# Bounds from the two-particle reduced Hamiltonian: 5 electrons in 4 orbitals of the radical cation of carbonyl fluoride with its O–C bond stretched to 1.35 Å

CF₂O⁺, the radical cation of carbonyl fluoride (SMILES O=C(F)F, with its heavy atoms numbered from the left), with its O–C bond stretched from 1.19 to 1.35 Å. We keep 5 electrons in 4 localized ROHF/6-31G orbitals of the doublet, and freeze the other 26. Filled in the mean field: 1 = s(O), 2 = σ(O–C). Half filled: 3 = p(O). Empty: 4 = σ*(O–C).

H = Σ h_pq E_pq + ½ Σ (pq|rs) (E_pq E_rs − δ_qr E_ps), where E_pq = a†_p↑ a_q↑ + a†_p↓ a_q↓. It is defined by these rounded integrals, in units of 5 millihartree, with h_pq = h_qp and (pq|rs) = (qp|rs) = (rs|pq). Any others are zero.
h11 = −818, h22 = −818, h33 = −742, h44 = −563, h12 = −78, h14 = −11, h24 = −109
(11|11) = 177, (11|22) = 114, (11|33) = 154, (11|44) = 114, (22|22) = 165, (22|33) = 128, (22|44) = 145, (33|33) = 163, (33|44) = 121, (44|44) = 137
(12|12) = 6, (13|13) = 27, (14|14) = 11, (23|23) = 10, (24|24) = 38, (34|34) = 6
(11|12) = −2, (11|14) = −13, (11|24) = 35, (22|12) = 9, (22|14) = 16, (22|24) = 12, (33|12) = 8, (33|14) = 2, (33|24) = 36, (44|12) = 5, (44|14) = 11, (44|24) = 9
(12|14) = 6, (12|24) = 7, (13|23) = 10, (13|34) = 5, (14|24) = −3, (23|34) = 6

Proved bounds are rounded outwards, and the gaps between them come from the printed numbers. Means, estimates and other approximate numbers below are rounded one at a time, so a list of them can miss its exact total in the last digit, and one that shows as zero may just be small. The bounds and gains that are used to compare choices come from unrounded coefficients, so a proof with rounded ones can differ from them. Choices that are combined are tuned again together, so their gains do not simply add.

The aim is to bound the lowest energy E of 5 electrons from below, with a proof that diagonalizes only a two-particle matrix.

## A trial state

H is small enough to diagonalize numerically, so we use the ground state and its energy to choose a short trial state, allowing up to nine configurations and 36 determinants in all. For an upper bound, mix these configurations, where |22↑0⟩ means a†_1↑ a†_1↓ a†_2↑ a†_2↓ a†_3↑ acting on the vacuum, and so on:
φ1 = |22↑0⟩
φ2 = |20↑2⟩
φ3 = |↑↓↑2⟩ − |↓↑↑2⟩
φ4 = |02↑2⟩
The determinant |22↑0⟩ has the energy −2·818 − 2·818 − 742 + 177 + 165 + 4·114 + 2·154 + 2·128 − 2·6 − 27 − 10 = −2701. By the Slater–Condon rules, the lower triangle of ⟨φi|H + 2701|φj⟩ is
φ1: 0
φ2: 38, 462
φ3: 6, −128, 845
φ4: 11, 6, −106, 485
Take ψ = 50 φ1 − 4 φ2 − φ3 − φ4. Then ⟨ψ|H + 2701|ψ⟩ = −9366 and ⟨ψ|ψ⟩ = 2519, so E ≤ −2701 − 9366/2519 ≤ −2704.71.

## Putting every pair in the lowest pair state

Each of N particles belongs to N − 1 pairs, so H is the sum over all pairs of M/(N − 1), where M = h(1) + h(2) + (N − 1) v(1, 2) is Coleman's reduced Hamiltonian for two particles, and v is the repulsion. If M's lowest eigenvalue is m, then M − m is a sum of projectors on pair states, each of which contributes the square of an operator that removes a pair. There are N(N − 1)/2 pairs, so E ≥ N m/2.

Write s12 for the singlet pair state of orbitals 1 and 2, t12 for their triplets, and so on. The diagonal of M is 2 h_pp + (N − 1)(pp|pp) for s_pp, and h_pp + h_qq + (N − 1)((pp|qq) ± (pq|pq)) for s_pq and t_pq. All eigenvalues below include the off-diagonal elements too, and were bounded in exact arithmetic.

With N = 5 electrons, the diagonal is
s11 −928, s12 −1156, s13 −836, s14 −881, s22 −976, s23 −1008, s24 −649, s33 −832, s34 −797, s44 −578
t12 −1204, t13 −1052, t14 −969, t23 −1088, t24 −953, t34 −845
Its lowest singlet and triplet eigenvalues are at least −1250.92 and −1206.5, so E ≥ −2.5·1250.92 = −3127.3.

The same can be done with the 3 holes. The completely filled state has the energy −2332. Holes repel each other as electrons do, and their one-particle matrix is minus the Fock matrix of that state, h′_pq = −h_pq − Σ_r (2 (pq|rr) − (pr|rq)):
h′11 = −79, h′22 = −67, h′33 = −184, h′44 = −279, h′12 = 52, h′14 = −11, h′24 = −42

With N = 3 holes, the diagonal is
s11 196, s12 94, s13 99, s14 −108, s22 196, s23 25, s24 20, s33 −42, s34 −209, s44 −284
t12 70, t13 −9, t14 −152, t23 −15, t24 −132, t34 −233
Its lowest singlet and triplet eigenvalues are at least −303.83 and −236.48, so E ≥ −2332 − 1.5·303.83 = −2787.745.

Holes do better, so go on with holes. The bound is still about 83.0 below the upper bound.

## Limits on how the pairs can be distributed

From now on let s12 and t12 also stand for the mean numbers of hole pairs in those states, and n1 for the mean number of holes in orbital 1. Counting pairs gives 2 n1 = 2 s11 + Σ_q (s1q + t1q), over q ≠ 1. The bound lets all 3 pairs sit in one state, which fermions can't do. None of these quantities can be negative:
- 1.5 − Σ s, summed over all singlet states, which is half the excess of the total spin squared over its least value.
- 1 − n_p + s_pp, 2 − n_p − n_q + 2 s_pq and 6 − 3 n_p − 3 n_q + 2 t_pq, from squaring the operators that add a pair of holes (the D condition).
- n_p − 2 s_pp, n_p + s_pq − t_pq and 3 n_p − 3 s_pq − t_pq, from squaring the operators that flip a spin in p, or move a particle from p to q without or with a spin matrix (the G condition).
Subtracting any positive multiples of them from H only lowers it, and changes only the diagonal of M and a constant. Subtracting x s_pq or x t_pq lowers that element by 2x, and subtracting x n_p lowers each element by x for each of its particles in p.

Optimizing all 45 quantities together shows that they could raise the bound to about −2716.33 (computed, not proved), and we look for a short proof that comes close to that. We add a few quantities at a time, and stop when the rest would close little of the gap to the upper bound.

## Round 1

The bound so far would be reached by about these numbers of pairs, after sharing out any under 0.1 among the rest:
s44 = 3
They imply n ≈ (0.00, 0.00, 0.00, 3.00), against (0.00, 0.01, 1.00, 1.98) in ψ. That puts more than two holes in orbital 4. By itself a quantity can help only if it is negative for these numbers, and it can be used most heavily if it is nearly zero in ψ. Each table has a selection of the quantities not yet subtracted. Of those that are clearly negative, it has up to seven that are most negative compared with their effect on M, and any with Σ s. Of those that are clearly positive, it has the one that is smallest in ψ. The last column is what each quantity would add alone, with the best multiples (computed, not proved).

| quantity | for these numbers | in ψ | gain |
| --- | --- | --- | --- |
| 1.5 − Σ s | −1.50 | 0.00 | 50.5 |
| 1 − n3 + s33 | 1.00 | 0.00 | 0.0 |
| n4 − 2 s44 | −3.00 | 0.00 | 65.3 |
| 2 − n1 − n4 + 2 s14 | −1.00 | 0.01 | 19.6 |
| 6 − 3 n1 − 3 n4 + 2 t14 | −3.00 | 0.04 | 63.1 |
| 2 − n2 − n4 + 2 s24 | −1.00 | 0.00 | 37.3 |
| 6 − 3 n2 − 3 n4 + 2 t24 | −3.00 | 0.00 | 64.7 |
| 2 − n3 − n4 + 2 s34 | −1.00 | 0.01 | 19.3 |

Optimizing these together, and leaving out those that add little, leads us to subtract
34.6(1.5 − Σ s) + 22.8(2 − n3 − n4 + 2 s34)

This leaves the constant 97.5 to pay, and the diagonal of M becomes
s11 265.2, s12 163.2, s13 191, s14 −16, s22 265.2, s23 117, s24 112, s33 72.8, s34 −185.4, s44 −169.2
t12 70, t13 13.8, t14 −129.2, t23 7.8, t24 −109.2, t34 −187.4
Its lowest singlet and triplet eigenvalues are at least −191.35 and −191.38, so E ≥ −2332 − 1.5·191.38 − 97.5 = −2716.57.

## Where the slack is

As we saw, all the quantities together give about −2716.33. They only change the diagonal of M. The full D, Q and G conditions, whose squares also mix different orbitals, would give about −2705.38 with the same limit on the spin (both computed, not proved).

The lower bound is at most 11.86 below the upper bound. Evaluating each nonnegative part in ψ shows where that slack lies.

| part | slack |
| --- | --- |
| 34.6(1.5 − Σ s) | 0.00 |
| 22.8(2 − n3 − n4 + 2 s34) | 0.17 |
| the pairs above the lowest eigenvalue of M | 11.68 |
| rounding of the total and of the rows above | 0.01 |

## Result

So −2716.57 ≤ E ≤ −2704.71 is proved for this Hamiltonian. The window is 11.86 wide (about 59 millihartree). Diagonalizing in floating point gives E ≈ −2705.12, which isn't part of the proof.

# The same method for 5 electrons in 4 orbitals of the radical cation of carbonyl fluoride with its O–C bond stretched to 2.05 Å

CF₂O⁺, the radical cation of carbonyl fluoride (SMILES O=C(F)F, with its heavy atoms numbered from the left), with its O–C bond stretched from 1.19 to 2.05 Å. We keep 5 electrons in 4 localized ROHF/6-31G orbitals of the doublet, and freeze the other 26. Filled in the mean field: 1 = s(O), 2 = σ(O–C). Half filled: 3 = p(O). Empty: 4 = σ*(O–C).

H = Σ h_pq E_pq + ½ Σ (pq|rs) (E_pq E_rs − δ_qr E_ps), where E_pq = a†_p↑ a_q↑ + a†_p↓ a_q↓. It is defined by these rounded integrals, in units of 5 millihartree, with h_pq = h_qp and (pq|rs) = (qp|rs) = (rs|pq). Any others are zero.
h11 = −792, h22 = −565, h33 = −670, h44 = −583, h12 = −33, h14 = −17, h24 = −92
(11|11) = 164, (11|22) = 87, (11|33) = 161, (11|44) = 127, (22|22) = 115, (22|33) = 86, (22|44) = 102, (33|33) = 172, (33|44) = 123, (44|44) = 121
(12|12) = 8, (13|13) = 33, (14|14) = 22, (23|23) = 3, (24|24) = 35, (34|34) = 6
(11|12) = −1, (11|14) = −3, (11|24) = 41, (22|12) = 5, (22|14) = 10, (22|24) = −14, (33|12) = 2, (33|14) = 2, (33|24) = 39, (44|12) = 3, (44|14) = 5, (44|24) = 17
(12|14) = 13, (12|24) = 1, (13|23) = 2, (13|34) = 2, (14|24) = −3, (23|34) = 4

The aim is to bound the lowest energy E of 5 electrons from below, with a proof that diagonalizes only a two-particle matrix.

## A trial state

H is small enough to diagonalize numerically, so we use the ground state and its energy to choose a short trial state, allowing up to nine configurations and 36 determinants in all. For an upper bound, mix these configurations, where |22↑0⟩ means a†_1↑ a†_1↓ a†_2↑ a†_2↓ a†_3↑ acting on the vacuum, and so on:
φ1 = |22↑0⟩
φ2 = |20↑2⟩
φ3 = |2↑↓↑⟩ − |2↓↑↑⟩
φ4 = |02↑2⟩
φ5 = |↑↓↑2⟩ − |↓↑↑2⟩
The determinant |22↑0⟩ has the energy −2·792 − 2·565 − 670 + 164 + 115 + 4·87 + 2·161 + 2·86 − 2·8 − 33 − 3 = −2315. By the Slater–Condon rules, the lower triangle of ⟨φi|H + 2315|φj⟩ is
φ1: 0
φ2: 35, 173
φ3: 6, −37, 115
φ4: 22, 8, 13, 332
φ5: 6, −48, −3, −36, 416
Take ψ = 50 φ1 − 11 φ2 − 5 φ3 − 3 φ4 − 2 φ5. Then ⟨ψ|H + 2315|ψ⟩ = −26596 and ⟨ψ|ψ⟩ = 2688, so E ≤ −2315 − 26596/2688 ≤ −2324.89.

## Putting every pair in the lowest pair state

All eigenvalues below include the off-diagonal elements too, and were bounded in exact arithmetic.

With N = 5 electrons, the diagonal is
s11 −928, s12 −977, s13 −686, s14 −779, s22 −670, s23 −879, s24 −600, s33 −652, s34 −737, s44 −682
t12 −1041, t13 −950, t14 −955, t23 −903, t24 −880, t34 −785
Its lowest singlet and triplet eigenvalues are at least −1062.95 and −1047.1, so E ≥ −2.5·1062.95 = −2657.375.

The same can be done with the 3 holes. The completely filled state has the energy −2118. Holes repel each other as electrons do, and their one-particle matrix is minus the Fock matrix of that state, h′_pq = −h_pq − Σ_r (2 (pq|rr) − (pr|rq)):
h′11 = −59, h′22 = −54, h′33 = −200, h′44 = −179, h′12 = 18, h′14 = −6, h′24 = −54

With N = 3 holes, the diagonal is
s11 210, s12 77, s13 129, s14 60, s22 122, s23 −76, s24 41, s33 −56, s34 −121, s44 −116
t12 45, t13 −3, t14 −28, t23 −88, t24 −99, t34 −145
Its lowest singlet and triplet eigenvalues are at least −142.1 and −149.94, so E ≥ −2118 − 1.5·149.94 = −2342.91.

Holes do better, so go on with holes. The bound is still about 18.0 below the upper bound.

## Limits on how the pairs can be distributed

From now on let s12 and t12 also stand for the mean numbers of hole pairs in those states, and n1 for the mean number of holes in orbital 1. Counting pairs gives 2 n1 = 2 s11 + Σ_q (s1q + t1q), over q ≠ 1. None of these quantities can be negative:
- 1.5 − Σ s, summed over all singlet states, which is half the excess of the total spin squared over its least value.
- 1 − n_p + s_pp, 2 − n_p − n_q + 2 s_pq and 6 − 3 n_p − 3 n_q + 2 t_pq, from squaring the operators that add a pair of holes (the D condition).
- n_p − 2 s_pp, n_p + s_pq − t_pq and 3 n_p − 3 s_pq − t_pq, from squaring the operators that flip a spin in p, or move a particle from p to q without or with a spin matrix (the G condition).
Subtracting x s_pq or x t_pq lowers that element by 2x, and subtracting x n_p lowers each element by x for each of its particles in p.

Optimizing all 45 quantities together shows that they could raise the bound to about −2336.03 (computed, not proved), and we look for a short proof that comes close to that.

## Round 1

The bound so far would be reached by about these numbers of pairs, after sharing out any under 0.1 among the rest:
t23 = 0.22, t34 = 2.78
They imply n ≈ (0.00, 0.11, 1.50, 1.39), against (0.01, 0.11, 1.00, 1.88) in ψ. The last column is what each quantity would add alone, with the best multiples (computed, not proved).

| quantity | for these numbers | in ψ | gain |
| --- | --- | --- | --- |
| 1.5 − Σ s | 1.50 | 0.00 | 0.0 |
| 1 − n3 + s33 | −0.50 | 0.00 | 3.9 |
| 1 − n4 + s44 | −0.39 | 0.05 | 3.2 |
| n2 + s23 − t23 | −0.11 | 0.08 | 1.1 |
| 2 − n3 − n4 + 2 s34 | −0.89 | 0.06 | 3.2 |
| n3 + s34 − t34 | −1.28 | 0.06 | 4.3 |
| n4 + s34 − t34 | −1.39 | 0.94 | 4.0 |

Optimizing these together, and leaving out those that add little, leads us to subtract
7.4(1 − n3 + s33) + 3.6(2 − n3 − n4 + 2 s34)

This leaves the constant 14.6 to pay, and the diagonal of M becomes
s11 210, s12 77, s13 140, s14 63.6, s22 122, s23 −65, s24 44.6, s33 −48.8, s34 −120.8, s44 −108.8
t12 45, t13 8, t14 −24.4, t23 −77, t24 −95.4, t34 −130.4
Its lowest singlet and triplet eigenvalues are at least −135.66 and −135.63, so E ≥ −2118 − 1.5·135.66 − 14.6 = −2336.09.

## Where the slack is

As we saw, all the quantities together give about −2336.03. They only change the diagonal of M. The full D, Q and G conditions, whose squares also mix different orbitals, would give about −2325.52 with the same limit on the spin (both computed, not proved).

The lower bound is at most 11.20 below the upper bound.

| part | slack |
| --- | --- |
| 7.4(1 − n3 + s33) | 0.00 |
| 3.6(2 − n3 − n4 + 2 s34) | 0.22 |
| the pairs above the lowest eigenvalue of M | 10.98 |

## Result

So −2336.09 ≤ E ≤ −2324.89 is proved for this Hamiltonian. The window is 11.20 wide (about 56 millihartree). Diagonalizing in floating point gives E ≈ −2324.94, which isn't part of the proof.

# The same method for 5 electrons in 4 orbitals of the radical cation of carbonyl fluoride with its O–C bond stretched to 2.45 Å

CF₂O⁺, the radical cation of carbonyl fluoride (SMILES O=C(F)F, with its heavy atoms numbered from the left), with its O–C bond stretched from 1.19 to 2.45 Å. We keep 5 electrons in 4 localized ROHF/6-31G orbitals of the doublet, and freeze the other 26. Filled in the mean field: 1 = s(O), 2 = σ(O–C). Half filled: 3 = p(O). Empty: 4 = σ*(O–C).

H = Σ h_pq E_pq + ½ Σ (pq|rs) (E_pq E_rs − δ_qr E_ps), where E_pq = a†_p↑ a_q↑ + a†_p↓ a_q↓. It is defined by these rounded integrals, in units of 5 millihartree, with h_pq = h_qp and (pq|rs) = (qp|rs) = (rs|pq). Any others are zero.
h11 = −773, h22 = −501, h33 = −649, h44 = −579, h12 = −16, h14 = −14, h24 = −84
(11|11) = 163, (11|22) = 72, (11|33) = 163, (11|44) = 131, (22|22) = 112, (22|33) = 71, (22|44) = 86, (33|33) = 175, (33|44) = 127, (44|44) = 121
(12|12) = 6, (13|13) = 33, (14|14) = 24, (23|23) = 2, (24|24) = 31, (34|34) = 7
(11|12) = −1, (11|14) = −1, (11|24) = 40, (22|12) = 3, (22|14) = 8, (22|24) = −20, (33|14) = 1, (33|24) = 38, (44|12) = 1, (44|14) = 3, (44|24) = 22
(12|14) = 12, (13|34) = 1, (14|24) = −2, (23|34) = 3

The aim is to bound the lowest energy E of 5 electrons from below, with a proof that diagonalizes only a two-particle matrix.

## A trial state

H is small enough to diagonalize numerically, so we use the ground state and its energy to choose a short trial state, allowing up to nine configurations and 36 determinants in all. For an upper bound, mix these configurations, where |22↑0⟩ means a†_1↑ a†_1↓ a†_2↑ a†_2↓ a†_3↑ acting on the vacuum, and so on:
φ1 = |22↑0⟩
φ2 = |20↑2⟩
φ3 = |2↑↑↓⟩ + |2↑↓↑⟩ − 2|2↓↑↑⟩
φ4 = |02↑2⟩
φ5 = |↑↓↑2⟩ − |↓↑↑2⟩
The determinant |22↑0⟩ has the energy −2·773 − 2·501 − 649 + 163 + 112 + 4·72 + 2·163 + 2·71 − 2·6 − 33 − 2 = −2213. By the Slater–Condon rules, the lower triangle of ⟨φi|H + 2213|φj⟩ is
φ1: 0
φ2: 31, 160
φ3: 3, −132, 381
φ4: 24, 6, 36, 306
φ5: 4, −26, −9, −18, 347
Take ψ = 50 φ1 − 12 φ2 − 4 φ3 − 3 φ4 − 2 φ5. Then ⟨ψ|H + 2213|ψ⟩ = −26106 and ⟨ψ|ψ⟩ = 2757, so E ≤ −2213 − 26106/2757 ≤ −2222.46.

## Putting every pair in the lowest pair state

All eigenvalues below include the off-diagonal elements too, and were bounded in exact arithmetic.

With N = 5 electrons, the diagonal is
s11 −894, s12 −962, s13 −638, s14 −732, s22 −554, s23 −858, s24 −612, s33 −598, s34 −692, s44 −674
t12 −1010, t13 −902, t14 −924, t23 −874, t24 −860, t34 −748
Its lowest singlet and triplet eigenvalues are at least −1024.11 and −1019.95, so E ≥ −2.5·1024.11 = −2560.275.

The same can be done with the 3 holes. The completely filled state has the energy −2039. Holes repel each other as electrons do, and their one-particle matrix is minus the Fock matrix of that state, h′_pq = −h_pq − Σ_r (2 (pq|rr) − (pr|rq)):
h′11 = −59, h′22 = −30, h′33 = −206, h′44 = −168, h′12 = 10, h′14 = −5, h′24 = −59

With N = 3 holes, the diagonal is
s11 208, s12 67, s13 127, s14 83, s22 164, s23 −90, s24 36, s33 −62, s34 −106, s44 −94
t12 43, t13 −5, t14 −13, t23 −98, t24 −88, t34 −134
Its lowest singlet and triplet eigenvalues are at least −122.53 and −137.53, so E ≥ −2039 − 1.5·137.53 = −2245.295.

Holes do better, so go on with holes. The bound is still about 22.8 below the upper bound.

## Limits on how the pairs can be distributed

From now on let s12 and t12 also stand for the mean numbers of hole pairs in those states, and n1 for the mean number of holes in orbital 1. Counting pairs gives 2 n1 = 2 s11 + Σ_q (s1q + t1q), over q ≠ 1. None of these quantities can be negative:
- 1.5 − Σ s, summed over all singlet states, which is half the excess of the total spin squared over its least value.
- 1 − n_p + s_pp, 2 − n_p − n_q + 2 s_pq and 6 − 3 n_p − 3 n_q + 2 t_pq, from squaring the operators that add a pair of holes (the D condition).
- n_p − 2 s_pp, n_p + s_pq − t_pq and 3 n_p − 3 s_pq − t_pq, from squaring the operators that flip a spin in p, or move a particle from p to q without or with a spin matrix (the G condition).
Subtracting x s_pq or x t_pq lowers that element by 2x, and subtracting x n_p lowers each element by x for each of its particles in p.

Optimizing all 45 quantities together shows that they could raise the bound to about −2230.33 (computed, not proved), and we look for a short proof that comes close to that.

## Round 1

The bound so far would be reached by about these numbers of pairs, after sharing out any under 0.1 among the rest:
t23 = 0.24, t34 = 2.76
They imply n ≈ (0.00, 0.12, 1.50, 1.38), against (0.01, 0.14, 1.00, 1.85) in ψ. The last column is what each quantity would add alone, with the best multiples (computed, not proved).

| quantity | for these numbers | in ψ | gain |
| --- | --- | --- | --- |
| 1.5 − Σ s | 1.50 | 0.00 | 0.0 |
| 1 − n3 + s33 | −0.50 | 0.00 | 10.9 |
| 1 − n4 + s44 | −0.38 | 0.06 | 6.4 |
| n2 + s23 − t23 | −0.12 | 0.11 | 1.0 |
| 2 − n3 − n4 + 2 s34 | −0.88 | 0.06 | 4.2 |
| n3 + s34 − t34 | −1.26 | 0.06 | 5.6 |
| n4 + s34 − t34 | −1.38 | 0.91 | 6.7 |

Optimizing these together, and leaving out those that add little, leads us to subtract
21.4(1 − n3 + s33) + 4.9(2 − n3 − n4 + 2 s34)

This leaves the constant 31.2 to pay, and the diagonal of M becomes
s11 208, s12 67, s13 153.3, s14 87.9, s22 164, s23 −63.7, s24 40.9, s33 −52.2, s34 −94.4, s44 −84.2
t12 43, t13 21.3, t14 −8.1, t23 −71.7, t24 −83.1, t34 −102.8
Its lowest singlet and triplet eigenvalues are at least −106.85 and −106.78, so E ≥ −2039 − 1.5·106.85 − 31.2 = −2230.475.

## Where the slack is

As we saw, all the quantities together give about −2230.33. They only change the diagonal of M. The full D, Q and G conditions, whose squares also mix different orbitals, would give about −2223.29 with the same limit on the spin (both computed, not proved).

The lower bound is at most 8.02 below the upper bound.

| part | slack |
| --- | --- |
| 21.4(1 − n3 + s33) | 0.00 |
| 4.9(2 − n3 − n4 + 2 s34) | 0.29 |
| the pairs above the lowest eigenvalue of M | 7.72 |
| rounding of the total and of the rows above | 0.01 |

## Result

So, rounding outwards, −2230.48 ≤ E ≤ −2222.46 is proved for this Hamiltonian. The window is 8.02 wide (about 40 millihartree). Diagonalizing in floating point gives E ≈ −2222.62, which isn't part of the proof.